LiH₃⁵⁺ as an irregular cluster: a lower bound from the local energy, built term by term

An electron moves around these fixed nuclei, with positions (x, y, z) in bohr:
  1: charge 3 at (0.09, 0, −0.02)
  2: charge 1 at (−0.59, 0.36, 0.39)
  3: charge 1 at (−1.22, 0.1, −0.08)
  4: charge 1 at (−0.76, −0.38, 0.32)
E is the ground-state energy. In atomic units, without the constant repulsion between the nuclei, H = −∇²/2 + V, where V is the sum over the nuclei of −(charge)/(distance from the nucleus). Write Δ for ∇².
A variational calculation with many Gaussians gives E ≈ −7.590 (computed). The task is to prove a lower bound without a basis set.

Terms that are alike share a coefficient, and are written as sums:
  Σ is over all the nuclei
  Σ_A is over nucleus 1
  Σ_B is over nucleus 2
  Σ_C is over nucleus 3
  Σ_D is over nucleus 4
  Σ_K is over the pair (2, 4), 0.76 apart
  Σ_L is over the pair (3, 4), 0.78 apart
  Σ_M is over the pair (1, 2), 0.87 apart
  Σ_N is over the pair (2, 3), 0.83 apart
  Σ_T is over the triple (2, 3, 4)
Inside a sum, a, b and d are the electron's distances from the first, second and third nucleus. So |∇a| = 1 and Δa = 2/a, and c = ∇a·∇b is the cosine of the angle between the directions to the two nuclei. Also r² = x² + y² + z².

The local energy of φ = exp(−S) is
  W = Hφ/φ = V + ΔS/2 − |∇S|²/2.
For any state ψ, integration by parts gives ⟨ψ|H − W|ψ⟩ = ∫|∇ψ − ψ∇φ/φ|²/2 ≥ 0, so E ≥ inf W (Barta's inequality). Here S must be finite inside the region. It may have cusps, but no kink across a surface, which would add a delta function to W. W is concave in the coefficients of S, so optimizing them is a convex problem with one constraint for each configuration, and only a few constraints are active. Adding a multiple of f to S changes W at the rate Δf/2 − ∇S·∇f. It can raise the best bound by at most its coefficient times the sum of these rates, weighted by the active constraints' Lagrange multipliers. Limits are for ε → 0⁺. Where W diverges, the constraint is that its leading coefficient is not negative, and the rates are those of that coefficient. The rates use the printed coefficients. Multipliers and optimized values are only computed. The multipliers add up to 1, apart from those where W diverges, and negligible ones are left out. “Proved” means that W ≥ the bound was verified for all configurations by interval arithmetic on boxes, with 1/r as a coordinate far away, and with each pole bounded through its coefficient. Proved bounds are rounded down, and the gaps and their percentages come from the bounds and E as printed.

Start with S = α Σ_A(a) + β Σ_B(a) + γ Σ_C(a) + δ Σ_D(a), a product of orbitals on all the nuclei. W's poles at the nuclei must not be negative, so α ≥ 3, β ≥ 1, γ ≥ 1 and δ ≥ 1. But far away all the ∇a are parallel, so |∇S|² tends to at least 36, and the best bound is only −18. S needs each cusp only near its own nucleus.

Each new term comes from a scan of simple ones, with additive constants sized from the variational calculation. Every candidate in turn is added, with all the coefficients roughly optimized, and one is picked by how close its bound comes to the computed E, with a penalty for a long formula. The other candidates shown are sampled afterwards, favouring those that gain, but leaving out any that beat it or nearly tie. Pairs of the candidates shown are tried too, though some may be skipped. A pair is kept only if it looks clearly better than those tried that include the term picked and have no tiny coefficient. The search also tries dropping a term that it added earlier, or changing any additive constant in it. These tries are reported only when they are adopted.

Round 1. About 440 candidates are tried for a term ηf, including these:
  f = Σ_L(ln(a² + b²)), Δf = Σ_L(12/(a² + b²) − 4a²/(a² + b²)² − 4b²/(a² + b²)² − 8abc/(a² + b²)²).
  f = Σ_L((a − b)²), Δf = Σ_L(12 − 4a/b − 4b/a − 4c).
  f = Σ_B(√(0.5 + a²)), Δf = Σ_B(3/√(0.5 + a²) − a²/((0.5 + a²)√(0.5 + a²))).
  f = Σ_N(ln(0.5 + (a − b)²)), Δf = Σ_N(4(a − b)/(a(0.5 + (a − b)²)) − 4(a − b)/(b(0.5 + (a − b)²)) + 4(1 − c)/(0.5 + (a − b)²) + 8(a − b)²(c − 1)/(0.5 + (a − b)²)²).
  f = Σ_T(1/(a + b + d)).
  f = Σ_N((a − b)²), Δf = Σ_N(12 − 4a/b − 4b/a − 4c).
  f = ln(10 Σ_A(exp(−1.5a)) + Σ_B(exp(−1.5a)) + Σ_C(exp(−1.5a)) + Σ_D(exp(−1.5a))).
With all the coefficients optimized again:
  f | best η | bound
  Σ_L(ln(a² + b²)) | no gain (meaning under about 1% of what is left to gain)
  Σ_L((a − b)²) | −0.35 | −13.24
  Σ_B(√(0.5 + a²)) | −1.3 | −13.29
  Σ_N(ln(0.5 + (a − b)²)) | −0.35 | −13.09
  Σ_T(1/(a + b + d)) | −1.5 | −15.53
  Σ_N((a − b)²) | −0.35 | −12.56
  ln(10 Σ_A(exp(−1.5a)) + Σ_B(exp(−1.5a)) + Σ_C(exp(−1.5a)) + Σ_D(exp(−1.5a))) | −3.0 | −7.78
Keep ln(10 Σ_A(exp(−1.5a)) + Σ_B(exp(−1.5a)) + Σ_C(exp(−1.5a)) + Σ_D(exp(−1.5a))), so that S = α Σ_A(a) + β Σ_B(a) + γ Σ_C(a) + δ Σ_D(a) + η ln(10 Σ_A(exp(−1.5a)) + Σ_B(exp(−1.5a)) + Σ_C(exp(−1.5a)) + Σ_D(exp(−1.5a))).
With η = −3, δ = 0.05, γ = 0, β = 0.08 and α = −1.17, E ≥ −7.785 is proved, which leaves a gap of 0.20 to the computed E.
At the optimum, the active constraints are:
  (1) (−0.37, 0.04, 0.58), 0.43 from nucleus 2: multiplier 0.45
  (2) (0.19, −0.04, −0.19), 0.20 from nucleus 1: multiplier 0.31
  (3) (−0.23, 0.02, −0.32), 0.44 from nucleus 1: multiplier 0.24

Round 2. About 430 candidates are tried for a term ζf, including these:
  f = ln(Σ(exp(−1.5a))), for which, with m for the sum, ∇m = Σ((−1.5 exp(−1.5a))∇a), Δm = Σ((2.25 − 3/a) exp(−1.5a)) and Δf = Δm/m − |∇m|²/m².
  f = x²/√(0.5 + r²), Δf = −7x²/((0.5 + r²)√(0.5 + r²)) + 3r²x²/((0.5 + r²)²√(0.5 + r²)) + 2/√(0.5 + r²).
  f = x²/√(0.2 + r²), Δf = −7x²/((0.2 + r²)√(0.2 + r²)) + 3r²x²/((0.2 + r²)²√(0.2 + r²)) + 2/√(0.2 + r²).
  f = Σ_M(a/(1 + b)), Δf = Σ_M(2/(a(1 + b)) − 2a/(b(1 + b)²) − 2c/(1 + b)² + 2a/(1 + b)³).
  f = ln(Σ_A(exp(−4a)) + Σ_B(exp(−4a)) + 0.03 Σ_C(exp(−4a)) + Σ_D(exp(−4a))).
With all the coefficients optimized again:
  f | rates at (1), (2), (3) | weighted sum | best ζ | bound
  ln(Σ(exp(−1.5a))) | −0.29, −0.14, 0.36 | −0.088 | −0.074 | −7.776
  x²/√(0.5 + r²) | 0.42, 0.19, 0.12 | 0.28 | no gain
  x²/√(0.2 + r²) | 0.49, 0.011, 0.012 | 0.23 | no gain
  Σ_M(a/(1 + b)) | −0.90, 0.69, −0.26 | −0.25 | −0.35 | −7.718
  ln(Σ_A(exp(−4a)) + Σ_B(exp(−4a)) + 0.03 Σ_C(exp(−4a)) + Σ_D(exp(−4a))) | 0.47, −5.5, 3.9 | −0.56 | −0.018 | −7.774
Keep Σ_M(a/(1 + b)), so that S = α Σ_A(a) + β Σ_B(a) + γ Σ_C(a) + δ Σ_D(a) + η ln(10 Σ_A(exp(−1.5a)) + Σ_B(exp(−1.5a)) + Σ_C(exp(−1.5a)) + Σ_D(exp(−1.5a))) + ζ Σ_M(a/(1 + b)).
With ζ = −0.35, η = −2.8, δ = 0.05, γ = 0.02, β = 0.05 and α = −0.734, E ≥ −7.723 is proved, which leaves a gap of 0.13.
At the optimum, the active constraints are:
  (1) (−0.33, −0.16, 0.6), 0.56 from nucleus 4: multiplier 0.36
  (2) (0.17, 0.16, −0.07), 0.19 from nucleus 1: multiplier 0.3
  (3) (−0.24, 0.11, −0.26), 0.42 from nucleus 1: multiplier 0.23
  (4) (−0.71, −0.71, 0.28), 0.34 from nucleus 4: multiplier 0.11

Round 3. About 430 candidates are tried for a term κf, including these:
  f = Σ_M(1/(a + b)), Δf = Σ_M(−2/(a(a + b)²) − 2/(b(a + b)²) + 4(1 + c)/(a + b)³).
  f = Σ_N(a/(1 + b)), Δf = Σ_N(2/(a(1 + b)) − 2a/(b(1 + b)²) − 2c/(1 + b)² + 2a/(1 + b)³).
  f = Σ_M(ln(a + b)), Δf = Σ_M(2/(a(a + b)) + 2/(b(a + b)) − 2(1 + c)/(a + b)²).
  f = z²/(0.5 + r²), Δf = 2/(0.5 + r²) − 14z²/(0.5 + r²)² + 8r²z²/(0.5 + r²)³.
  f = Σ_L((a − b)⁴), Δf = Σ_L(8(a − b)³/a − 8(a − b)³/b + 24(1 − c)(a − b)²).
With all the coefficients optimized again:
  f | rates at (1), (2), (3), (4) | weighted sum | best κ | bound
  Σ_M(1/(a + b)) | 1.3, 0.34, 0.95, 1.1 | 0.91 | 0.026 | −7.701
  Σ_N(a/(1 + b)) | 0.12, 0.0077, −0.19, −0.74 | −0.080 | −0.074 | −7.715
  Σ_M(ln(a + b)) | −1.1, 0.71, −0.42, −2.0 | −0.50 | −0.051 | −7.698
  z²/(0.5 + r²) | −2.4, 1.5, −0.74, 0.51 | −0.53 | no gain
  Σ_L((a − b)⁴) | −0.52, 0.18, 0.026, −0.63 | −0.20 | no gain
Keep Σ_M(ln(a + b)), so that S = α Σ_A(a) + β Σ_B(a) + γ Σ_C(a) + δ Σ_D(a) + η ln(10 Σ_A(exp(−1.5a)) + Σ_B(exp(−1.5a)) + Σ_C(exp(−1.5a)) + Σ_D(exp(−1.5a))) + ζ Σ_M(a/(1 + b)) + κ Σ_M(ln(a + b)).
With κ = −0.05, ζ = −0.2, η = −2.9, δ = 0.05, γ = 0.018, β = 0.105 and α = −0.908, E ≥ −7.701 is proved, which leaves a gap of 0.11.
At the optimum, the active constraints are:
  (1) (0.23, 0.06, −0.1), 0.17 from nucleus 1: multiplier 0.25
  (2) (−0.32, 0.15, 0.12), 0.44 from nucleus 2: multiplier 0.23
  (3) (−0.25, −0.26, −0.37), 0.55 from nucleus 1: multiplier 0.2
  (4) (−0.34, −0.12, 0.67), 0.61 from nuclei 2 and 4: multiplier 0.17
  (5) (−0.7, −0.77, 0.22), 0.41 from nucleus 4: multiplier 0.15

Round 4. About 430 candidates are tried for a term νf, including these:
  f = Σ_L(ln(a² + b²)).
  f = ln(Σ_A(exp(−1.5a)) + Σ_B(exp(−1.5a)) + 0.03 Σ_C(exp(−1.5a)) + Σ_D(exp(−1.5a))).
  f = xyz/(0.2 + r²)³, Δf = 48r²xyz/(0.2 + r²)⁵ − 54xyz/(0.2 + r²)⁴.
  f = xy/√(0.5 + r²), Δf = 3r²xy/((0.5 + r²)²√(0.5 + r²)) − 7xy/((0.5 + r²)√(0.5 + r²)).
  f = (x³ − 3xy²)/(0.5 + r²)², Δf = −36x³/(0.5 + r²)³ + 108xy²/(0.5 + r²)³ + 24r²x³/(0.5 + r²)⁴ − 72r²xy²/(0.5 + r²)⁴.
With all the coefficients optimized again:
  f | rates at (1), (2), (3), (4), (5) | weighted sum | best ν | bound
  Σ_L(ln(a² + b²)) | −3.9, 4.4, 0.67, −1.0, −2.4 | −0.36 | −0.0079 | −7.696
  ln(Σ_A(exp(−1.5a)) + Σ_B(exp(−1.5a)) + 0.03 Σ_C(exp(−1.5a)) + Σ_D(exp(−1.5a))) | −1.3, −2.1, 1.4, 0.59, 1.4 | −0.22 | −0.13 | −7.680
  xyz/(0.2 + r²)³ | 7.6, 7.7, 6.1, −0.41, 0.11 | 4.8 | 0.00056 | −7.696
  xy/√(0.5 + r²) | −0.63, 0.85, −0.93, −0.27, −2.1 | −0.51 | −0.0085 | −7.696
  (x³ − 3xy²)/(0.5 + r²)² | −1.7, 0.88, −1.6, 0.056, −3.1 | −1.0 | −0.0027 | −7.696
Keep ln(Σ_A(exp(−1.5a)) + Σ_B(exp(−1.5a)) + 0.03 Σ_C(exp(−1.5a)) + Σ_D(exp(−1.5a))), so that S = α Σ_A(a) + β Σ_B(a) + γ Σ_C(a) + δ Σ_D(a) + η ln(10 Σ_A(exp(−1.5a)) + Σ_B(exp(−1.5a)) + Σ_C(exp(−1.5a)) + Σ_D(exp(−1.5a))) + ζ Σ_M(a/(1 + b)) + κ Σ_M(ln(a + b)) + ν ln(Σ_A(exp(−1.5a)) + Σ_B(exp(−1.5a)) + 0.03 Σ_C(exp(−1.5a)) + Σ_D(exp(−1.5a))).
With ν = −0.14, κ = −0.09, ζ = −0.08, η = −2.5, δ = 0.03, γ = 0.03, β = 0.1192 and α = −0.51, E ≥ −7.685 is proved, which leaves a gap of 0.095.
At the optimum, the active constraints are:
  (1) (−0.06, −0.21, −0.39), 0.45 from nucleus 1: multiplier 0.38
  (2) (−0.51, −0.03, 0.75), 0.54 from nucleus 2: multiplier 0.29
  (3) (0.08, 0.13, 0.05), 0.15 from nucleus 1: multiplier 0.17
  (4) (−0.41, 0.12, 0.19), 0.36 from nucleus 2: multiplier 0.08
  (5) (0.25, 0.01, −0.05), 0.16 from nucleus 1: multiplier 0.05
  (6) (−0.81, −0.72, 0.45), 0.37 from nucleus 4: multiplier 0.03

Round 5. About 420 candidates are tried for a term τf, including these:
  f = ln(Σ(1/(2 + a))), for which, with m for the sum, ∇m = Σ((−1/(2 + a)²)∇a), Δm = Σ(2/(2 + a)³ − 2/(a(2 + a)²)) and Δf = Δm/m − |∇m|²/m².
  f = ln(Σ(1/(2 + a)²)), for which, with m for the sum, ∇m = Σ((−2/(2 + a)³)∇a), Δm = Σ(6/(2 + a)⁴ − 4/(a(2 + a)³)) and Δf = Δm/m − |∇m|²/m².
  f = x²/(0.5 + r²)², Δf = 2/(0.5 + r²)² − 28x²/(0.5 + r²)³ + 24r²x²/(0.5 + r²)⁴.
  f = Σ_A(1/(0.2 + a²)), Δf = Σ_A(8a²/(0.2 + a²)³ − 6/(0.2 + a²)²).
  f = ln(Σ(1/(0.2 + a))), for which, with m for the sum, ∇m = Σ((−1/(0.2 + a)²)∇a), Δm = Σ(2/(0.2 + a)³ − 2/(a(0.2 + a)²)) and Δf = Δm/m − |∇m|²/m².
With all the coefficients optimized again:
  f | rates at (1), (2), (3), (4), (5), (6) | weighted sum | best τ | bound
  ln(Σ(1/(2 + a))) | 0.31, 0.23, −0.69, −0.74, 0.14, 0.51 | 0.030 | 0.85 | −7.664
  ln(Σ(1/(2 + a)²)) | 0.70, 0.49, −1.5, −1.4, −0.047, 0.99 | 0.068 | 0.42 | −7.670
  x²/(0.5 + r²)² | 1.9, 0.46, 3.0, −3.7, −5.3, 0.55 | 0.82 | no gain
  Σ_A(1/(0.2 + a²)) | 11, 3.9, −36, 4.6, −28, 2.6 | −1.8 | −0.0014 | −7.679
  ln(Σ(1/(0.2 + a))) | 1.7, 1.2, −2.8, −1.6, −0.67, 2.0 | 0.42 | no gain
Keep ln(Σ(1/(2 + a))), so that S = α Σ_A(a) + β Σ_B(a) + γ Σ_C(a) + δ Σ_D(a) + η ln(10 Σ_A(exp(−1.5a)) + Σ_B(exp(−1.5a)) + Σ_C(exp(−1.5a)) + Σ_D(exp(−1.5a))) + ζ Σ_M(a/(1 + b)) + κ Σ_M(ln(a + b)) + ν ln(Σ_A(exp(−1.5a)) + Σ_B(exp(−1.5a)) + 0.03 Σ_C(exp(−1.5a)) + Σ_D(exp(−1.5a))) + τ ln(Σ(1/(2 + a))).
With τ = 0.85, ν = −0.26, κ = −0.06, ζ = −0.13, η = −2.4, δ = 0.06, γ = 0.092, β = 0.127 and α = −0.358, E ≥ −7.668 is proved, which leaves a gap of 0.078.
At the optimum, the active constraints are:
  (1) (−0.19, −0.25, −0.51), 0.62 from nucleus 1: multiplier 0.371
  (2) (0.17, 0.06, 0.09), 0.15 from nucleus 1: multiplier 0.25
  (3) (−0.54, −0.04, 0.8), 0.57 from nucleus 2: multiplier 0.19
  (4) (−0.51, 0.05, 0.17), 0.39 from nucleus 2: multiplier 0.18
  (5) (1/ε, −0.1/ε, −0.1/ε), far away: multiplier 0.007
  (6) (0.29, −0.21, 0.12), 0.32 from nucleus 1: multiplier 0.002

Round 6. About 420 candidates are tried for a term ξf, including these:
  f = ln(Σ_A(exp(−3a)) + 0.03 Σ_B(exp(−3a)) + Σ_C(exp(−3a)) + Σ_D(exp(−3a))).
  f = Σ_M(a/(0.1 + b)), Δf = Σ_M(2/(a(0.1 + b)) − 2a/(b(0.1 + b)²) − 2c/(0.1 + b)² + 2a/(0.1 + b)³).
  f = Σ_M(a/(0.5 + b)), Δf = Σ_M(2/(a(0.5 + b)) − 2a/(b(0.5 + b)²) − 2c/(0.5 + b)² + 2a/(0.5 + b)³).
  f = xyz/(0.05 + r²)³, Δf = 48r²xyz/(0.05 + r²)⁵ − 54xyz/(0.05 + r²)⁴.
  f = Σ_K(ab/(a + b)), Δf = Σ_K(2a/(b(a + b)) + 2b/(a(a + b)) + 2c/(a + b) − 2a(2 + c)/(a + b)² − 2b(2 + c)/(a + b)² + 4ab(1 + c)/(a + b)³).
  f = ln(0.03 Σ_A(exp(−3a)) + Σ_B(exp(−3a)) + Σ_C(exp(−3a)) + Σ_D(exp(−3a))).
One more from the sample is left out, because its weighted sum of rates is unreliable.
With all the coefficients optimized again:
  f | rates at (1), (2), (3), (4), (5), (6) | weighted sum | best ξ | bound
  ln(Σ_A(exp(−3a)) + 0.03 Σ_B(exp(−3a)) + Σ_C(exp(−3a)) + Σ_D(exp(−3a))) | 4.8, −9.3, 2.6, −1.7, 12, 1.3 | −0.27 | −0.0078 | −7.663
  Σ_M(a/(0.1 + b)) | −0.64, 3.7, 0.43, −0.97, 0, −0.10 | 0.59 | 0.0014 | −7.663
  Σ_M(a/(0.5 + b)) | −0.62, 2.6, −0.90, −1.0, 0, −0.12 | 0.069 | 0.033 | −7.662
  xyz/(0.05 + r²)³ | 0.74, −240, −0.0074, 1.1, 0, 38 | −59 | −0.000020 | −7.663
  Σ_K(ab/(a + b)) | −0.58, −0.091, −0.43, 0.74, −2.0, −0.67 | −0.20 | −0.086 | −7.652
  ln(0.03 Σ_A(exp(−3a)) + Σ_B(exp(−3a)) + Σ_C(exp(−3a)) + Σ_D(exp(−3a))) | 3.0, 0.20, 2.4, −5.4, 12, 4.4 | 0.74 | 0.020 | −7.655
Keep Σ_K(ab/(a + b)), so that S = α Σ_A(a) + β Σ_B(a) + γ Σ_C(a) + δ Σ_D(a) + η ln(10 Σ_A(exp(−1.5a)) + Σ_B(exp(−1.5a)) + Σ_C(exp(−1.5a)) + Σ_D(exp(−1.5a))) + ζ Σ_M(a/(1 + b)) + κ Σ_M(ln(a + b)) + ν ln(Σ_A(exp(−1.5a)) + Σ_B(exp(−1.5a)) + 0.03 Σ_C(exp(−1.5a)) + Σ_D(exp(−1.5a))) + τ ln(Σ(1/(2 + a))) + ξ Σ_K(ab/(a + b)).
With ξ = −0.09, τ = 0.9, ν = −0.28, κ = −0.06, ζ = −0.1, η = −2.34, δ = 0.074, γ = 0.098, β = 0.1513 and α = −0.3, E ≥ −7.654 is proved, which leaves a gap of 0.064.

In all, S = −0.3 Σ_A(a) + 0.1513 Σ_B(a) + 0.098 Σ_C(a) + 0.074 Σ_D(a) − 2.34 ln(10 Σ_A(exp(−1.5a)) + Σ_B(exp(−1.5a)) + Σ_C(exp(−1.5a)) + Σ_D(exp(−1.5a))) − 0.1 Σ_M(a/(1 + b)) − 0.06 Σ_M(ln(a + b)) − 0.28 ln(Σ_A(exp(−1.5a)) + Σ_B(exp(−1.5a)) + 0.03 Σ_C(exp(−1.5a)) + Σ_D(exp(−1.5a))) + 0.9 ln(Σ(1/(2 + a))) − 0.09 Σ_K(ab/(a + b))
gives E ≥ −7.654. The gap is 0.84% of the binding energy, −E.